Ising model on the centred rectangular lattice, with J₁, J₂, J₃, J₄ and J₆

The infinite centred rectangular lattice consists of the integer points (x, y) with x + y even, with metric R² = x² + 2y². Each site has a spin σ = ±1, and H = Σ J σᵢσⱼ, counting each pair once, with couplings labelled by symmetry class.

class | R² | example | pairs per site
1 | 3 | (0,0) to (1,1) | 2
2 | 4 | (0,0) to (2,0) | 1
3 | 8 | (0,0) to (0,2) | 1
4 | 11 | (0,0) to (3,1) | 2
6 | 16 | (0,0) to (4,0) | 1

Bound the ground-state energy per site, E₀, for (J₁, J₂, J₃, J₄, J₆) = (6, 5, 1, −2, −1), (−3, 3, 1, 1, −1), (4, 3, 4, 4, 4), (−4, 2, −1, 1, 2), (4, 2, −1, −1, 1), (−10, 3, −2, 4, 1), (12, 13, 7, 8, 7) and (−20, 21, −21, 4, −9).

With spatial averages C = ⟨σᵢσⱼ⟩, the energy per site is E = 2J₁C₁ + J₂C₂ + J₃C₃ + 2J₄C₄ + J₆C₆. An inequality that holds in every state of a small cluster can be averaged over all the cluster's symmetry images. That makes it a linear constraint on these moments in any configuration, periodic or not. Below, a, b, c, … are the values on a cluster's sites, in order, and brackets give the classes of their pairs. Each step adds a constraint that the last optimum violates, and minimizes E again. The steps were picked from a wider search, with the final certificate known.

For (6, 5, 1, −2, −1), E = 12C₁ + 5C₂ + C₃ − 4C₄ − C₆. Term by term, E ≥ −23 at the moments (C₁, C₂, C₃, C₄, C₆) = (−1, −1, −1, 1, 1).
On the triangle a (0,0), b (2,0), c (1,1) [ac, bc in class 1; ab in 2], ⟨(a+b+c)²⟩ = 3 + 4C₁ + 2C₂ ≥ 1, as the sum is odd, so L₁ = 1 + 2C₁ + C₂ ≥ 0. It was −2 at the last optimum; now linear programming gives E ≥ −13 at (−1, 1, −1, 1, 1).
On the triangle a (0,0), b (3,1), c (0,2) [ac in 3; ab, bc in 4], (a−b+c)² ≥ 1 gives L₂ = 1 + C₃ − 2C₄ ≥ 0. It was −2; now E ≥ −11 at (−1, 1, 1, 1, 1).
On (0,0), (4,0), (1,1) [ac in 1; bc in 4; ab in 6], (a−b+c)² ≥ 1 gives L₃ = 1 + C₁ − C₄ − C₆ ≥ 0. It was −2; now E ≥ −9 at (−1, 1, 1, 1, −1).
On (−2,0), (0,0), (1,1) [bc in 1; ab in 2; ac in 4], (b+c−a)² ≥ 1 gives L₄ = 1 + C₁ − C₂ − C₄ ≥ 0. It was −2; now E ≥ −25/3 at (−1/3, −1/3, 1, 1, −1/3).
The certificate is E + 25/3 = (16/3)L₁ + L₂ + L₃ + (1/3)L₄ + (2/3)(1 − C₄), in which no term is negative. From above, a search of periodic cells suggests σ = +1 only where x ≡ 0 mod 3 (3-site cell). Per cell 4 of 6, 2 of 3, 0 of 3, 0 of 6 and 2 of 3 pairs are antiparallel, which matches the optimum, so E₀ = −25/3.
Relative to the ordering energy (a uniformly random configuration’s energy minus this one’s), 25/3, the gap went 176%, 56%, 32%, 8.0%, 0, and dropping one constraint reopens it to 128% (L₁), 24% (L₂), 16% (L₃) or 8.0% (L₄). For general couplings the multipliers are (2J₁ + J₂ + J₆)/3 on L₁, J₃ on L₂, −J₆ on L₃, (2J₁ − 2J₂ + J₆)/3 on L₄ and (2J₂ + 2J₆ − 2J₁ − 6J₃ − 6J₄)/3 on (1 − C₄). Varying J₃ alone, the proof holds for 0 ≤ J₃ ≤ 4/3.

For (−3, 3, 1, 1, −1), E = −6C₁ + 3C₂ + C₃ + 2C₄ − C₆. With L₁ to L₄, E ≥ −13 at (1, −1, −1, −1, 1).
On the sites of L₁, (a+b−c)² ≥ 1 gives L₅ = 1 − 2C₁ + C₂ ≥ 0. It was −2; now E ≥ −7 at (1, 1, −1, −1, 1).
On the sites of L₃, (b+c−a)² ≥ 1 gives L₆ = 1 − C₁ + C₄ − C₆ ≥ 0. It was −2; now E ≥ −6 at (0, −1, −1, −1, 0).
On (−2,0), (0,0), (2,0) [ab, bc in 2; ac in 6], (a+b+c)² ≥ 1 gives L₇ = 1 + 2C₂ + C₆ ≥ 0. It was −1; now E ≥ −17/3 at (1/3, −1/3, −1, −1, −1/3).
On (0,0), (1,1), (0,2) [ab, bc in 1; ac in 3], (a−b+c)² ≥ 1 gives L₈ = 1 − 2C₁ + C₃ ≥ 0. It was −2/3; now E ≥ −5 at (1/3, −1/3, −1/3, −1, −1/3).
The certificate is E + 5 = L₅ + 2L₆ + L₇ + L₈. Take σ = −1 only where x − y ≡ 0 mod 4 (2-site cell). Per cell 2 of 4, 2 of 2, 2 of 2, 2 of 4 and 0 of 2 pairs are antiparallel, and the moments are (0, −1, −1, 0, 1), so E₀ = −5.
Relative to the ordering energy, 5, the gap went 160%, 40%, 20%, 13%, 0, and dropping one constraint reopens it to 40% (L₅), 40% (L₆), 20% (L₇) or 13% (L₈). The simpler choice of σ = +1 everywhere has moments (1, 1, 1, 1, 1), so the certificate's nonzero term is L₇ = 4, and it lies 4 above the lower bound.

For (4, 3, 4, 4, 4), E = 8C₁ + 3C₂ + 4C₃ + 8C₄ + 4C₆. With L₁ to L₈, E ≥ −21 at (−1, 1, −1, −1, −1).
On the sites of L₂, (a+b+c)² ≥ 1 gives L₉ = 1 + C₃ + 2C₄ ≥ 0. It was −2; now E ≥ −13 at (−1, 1, 1, −1, −1).
On the sites of L₃, (a+b+c)² ≥ 1 gives L₁₀ = 1 + C₁ + C₄ + C₆ ≥ 0. It was −2; now E ≥ −51/5 at (−2/5, −1/5, −1, 0, −3/5).
On the sites of L₈, (a+b+c)² ≥ 1 gives L₁₁ = 1 + 2C₁ + C₃ ≥ 0. It was −4/5; now E ≥ −9 at (−1/3, −1/3, −1/3, −1/3, −1/3).
On a (1,−1), b (−2,0), c (0,0), d (2,0), e (1,1) [ac, ad, ce, de in 1; bc, cd in 2; ae in 3; ab, be in 4; bd in 6], ⟨(a+b+c+d+e)²⟩ = 5 + 8C₁ + 4C₂ + 2C₃ + 4C₄ + 2C₆ ≥ 1, so L₁₂ = 2 + 4C₁ + 2C₂ + C₃ + 2C₄ + C₆ ≥ 0. It was −4/3; now E ≥ −8 at (0, 0, −1, 0, −1).
The certificate is E + 8 = 2L₉ + L₁₀ + (1/2)L₁₁ + (3/2)L₁₂ + (3/2)(1 + C₆). Take σ = −1 only where x + 2y ≡ 0, 1, 2, 3 mod 8 (8-site cell). Per cell 8 of 16, 4 of 8, 8 of 8, 8 of 16 and 8 of 8 pairs are antiparallel, which matches the optimum, so E₀ = −8.
Relative to the ordering energy, 8, the gap went 163%, 63%, 28%, 13%, 0, and dropping one constraint reopens it to 31% (L₉), 13% (L₁₀) or 13% (L₁₂). Dropping just L₁₁ costs nothing. As C₁ = −(1/4)L₉ + (1/2)L₁₀ + (1/4)L₁₁ − (1/2)(1 + C₆), any configuration within ε of E₀ has −(1/3)ε ≤ C₁ ≤ (1/2)ε.

For (−4, 2, −1, 1, 2), E = −8C₁ + 2C₂ − C₃ + 2C₄ + 2C₆. With L₁ to L₁₂, E ≥ −11 at (1, 1, 1, −1, −1).
On the sites of L₄, (a−b+c)² ≥ 1 gives L₁₃ = 1 − C₁ − C₂ + C₄ ≥ 0. It was −2; now E ≥ −8 at (1/2, 0, 1, −1/2, −1).
The certificate is E + 8 = 3L₅ + (1/2)L₇ + 2L₁₃ + (1 − C₃) + (3/2)(1 + C₆). Take σ = −1 only where x ≡ 0, 1, 2, 3 mod 8 (8-site cell). Per cell 4 of 16, 4 of 8, 0 of 8, 12 of 16 and 8 of 8 pairs are antiparallel, which matches the optimum, so E₀ = −8.
Relative to the ordering energy, 8, the gap went 38%, 0, and dropping one constraint reopens it to 38% (L₅) or 38% (L₁₃). Dropping just L₇ costs nothing. For general couplings the multipliers are −J₁ − J₄ on L₅, (J₁ + J₂ + 3J₄)/2 on L₇, 2J₄ on L₁₃, −J₃ on (1 − C₃) and (2J₆ − J₁ − J₂ − 3J₄)/2 on (1 + C₆). Varying J₂ alone, the proof holds for 1 ≤ J₂ ≤ 5. Above 5 the structure is beaten by σ = −1 only where x ≡ 0, 1, 2 mod 6 (6-site cell), with moments (1/3, −1/3, 1, −1, −1/3).

For (4, 2, −1, −1, 1), E = 8C₁ + 2C₂ − C₃ − 2C₄ + C₆. With L₁ to L₁₃, E ≥ −7 at (−1/2, 0, 1, 1/2, −1).
The certificate is E + 7 = 3L₁ + 2L₄ + (1/2)L₇ + (1 − C₃) + (1/2)(1 + C₆). Take σ = −1 only where x ≡ 0, 1, 3, 6 mod 8 (8-site cell). Per cell 12 of 16, 4 of 8, 0 of 8, 4 of 16 and 8 of 8 pairs are antiparallel, which matches the optimum, so E₀ = −7.
Relative to the ordering energy, 7, dropping one constraint reopens the gap to 33% (L₁), 43% (L₄) or 4.8% (L₇). The simpler choice of σ = +1 only where x ≡ 0 mod 3 (3-site cell) has moments (−1/3, −1/3, 1, 1, −1/3), so the certificate's nonzero term is 1 + C₆ = 2/3, and it lies (1/2)·(2/3) = 1/3 above the lower bound.

For (−10, 3, −2, 4, 1), E = −20C₁ + 3C₂ − 2C₃ + 8C₄ + C₆. With L₁ to L₁₃, E ≥ −18 at (1/3, −1/3, 1, −1, −1/3).
The certificate is E + 18 = 7L₅ + L₇ + 6L₁₃ + 2(1 − C₃) + 2(1 + C₄). Take σ = −1 only where x ≡ 0, 1, 2 mod 6 (6-site cell). Per cell 4 of 12, 4 of 6, 0 of 6, 12 of 12 and 4 of 6 pairs are antiparallel, which matches the optimum, so E₀ = −18.
Relative to the ordering energy, 18, dropping one constraint reopens the gap to 44% (L₅) or 56% (L₁₃). Dropping just L₇ costs nothing. As C₆ = −1/3 − (2/3)L₅ + L₇ + (4/3)L₁₃ − (4/3)(1 + C₄), any configuration within ε of E₀ has −1/3 − (2/3)ε ≤ C₆ ≤ −1/3 + ε.

For (12, 13, 7, 8, 7), E = 24C₁ + 13C₂ + 7C₃ + 16C₄ + 7C₆. With L₁ to L₁₃, E ≥ −31/2 at (0, −1/2, 1, −1, 0).
On a (−2,0), b (0,0), c (2,0), d (−1,1), e (1,1) [ad, bd, be, ce in 1; ab, bc, de in 2; ae, cd in 4; ac in 6], ⟨(a+b+c+d+e)²⟩ = 5 + 8C₁ + 6C₂ + 4C₄ + 2C₆ ≥ 1, so L₁₄ = 2 + 4C₁ + 3C₂ + 2C₄ + C₆ ≥ 0. It was −3/2; now E ≥ −73/5 at (0, −1/5, −1/5, −2/5, −3/5).
On (−2,0), (2,0), (0,2) [ac, bc in a further class 5, with R² = 12; ab in 6], (a+b−c)² ≥ 1 gives 1 + C₆ − 2C₅ ≥ 0. On a (0,0), b (2,0), c (−1,1), d (1,1), e (3,1), f (0,2), g (2,2) [ac, ad, bd, be, cf, df, dg, eg in 1; ab, cd, de, fg in 2; af, bg in 3; ae, bc, cg, ef in 4; ag, bf in 5; ce in 6], ⟨(a+b+2c+d+2e+f+g)²⟩ = 13 + 24C₁ + 12C₂ + 4C₃ + 16C₄ + 8C₆ + 4C₅ ≥ 1, so 3 + 6C₁ + 3C₂ + C₃ + 4C₄ + 2C₆ + C₅ ≥ 0. Adding these two with weights 1 and 2 cancels C₅ and leaves L₁₅ = 7 + 12C₁ + 6C₂ + 2C₃ + 8C₄ + 5C₆ ≥ 0. It was −4/5; now E ≥ −43/3 at (0, −1/3, −1/3, −1/3, −1/3).
The certificate is E + 43/3 = (1/3)L₇ + (5/3)L₉ + (14/3)L₁₂ + (1/3)L₁₄ + (1/3)L₁₅. Take σ = −1 only where 5x − y ≡ 0, 2, 6 mod 12 (6-site cell). Per cell 6 of 12, 4 of 6, 4 of 6, 8 of 12 and 4 of 6 pairs are antiparallel, which matches the optimum, so E₀ = −43/3.
Relative to the ordering energy, 43/3, the gap went 8.1%, 1.9%, 0, and dropping one constraint reopens it to 1.9% (L₇), 13% (L₉), 13% (L₁₂), 2.3% (L₁₄) or 1.9% (L₁₅). For general couplings the multipliers are (2J₂ + 2J₃ + 2J₆ − 3J₁ − 2J₄)/6 on L₇, (J₂ + J₃ + 5J₄ − 3J₁ − 2J₆)/6 on L₉, (3J₁ + J₂ + 7J₃ − 7J₄ − 2J₆)/6 on L₁₂, (J₂ − 2J₃ + 2J₄ − 2J₆)/3 on L₁₄ and (J₄ + 2J₆ − J₂ − J₃)/6 on L₁₅. Varying J₄ alone, the proof holds for 15/2 ≤ J₄ ≤ 9. Below 15/2 the structure is beaten by σ = −1 only where x + 2y ≡ 0, 1, 2, 3 mod 8 (8-site cell), with moments (0, 0, −1, 0, −1). Above 9 it is beaten by σ = −1 only where x ≡ 0 mod 2 (2-site cell), with moments (−1, 1, 1, −1, 1).

For (−20, 21, −21, 4, −9), E = −40C₁ + 21C₂ − 21C₃ + 8C₄ − 9C₆. With L₁ to L₁₅, E ≥ −51 at (0, −1, 1, 0, 1).
The certificate is E + 51 = 16L₅ + 8L₆ + 5(1 + C₂) + 21(1 − C₃) + (1 − C₆). Take σ = −1 only where x ≡ 0, 1 mod 4 (4-site cell). Per cell 4 of 8, 4 of 4, 0 of 4, 4 of 8 and 0 of 4 pairs are antiparallel, which matches the optimum, so E₀ = −51.
Relative to the ordering energy, 51, dropping one constraint reopens the gap to 63% (L₅) or 15% (L₆). The simpler choice of σ = +1 everywhere has moments (1, 1, 1, 1, 1), so the certificate's nonzero term is 1 + C₂ = 2, and it lies 5·2 = 10 above the lower bound.

The searches whose results were kept took 0.6 s.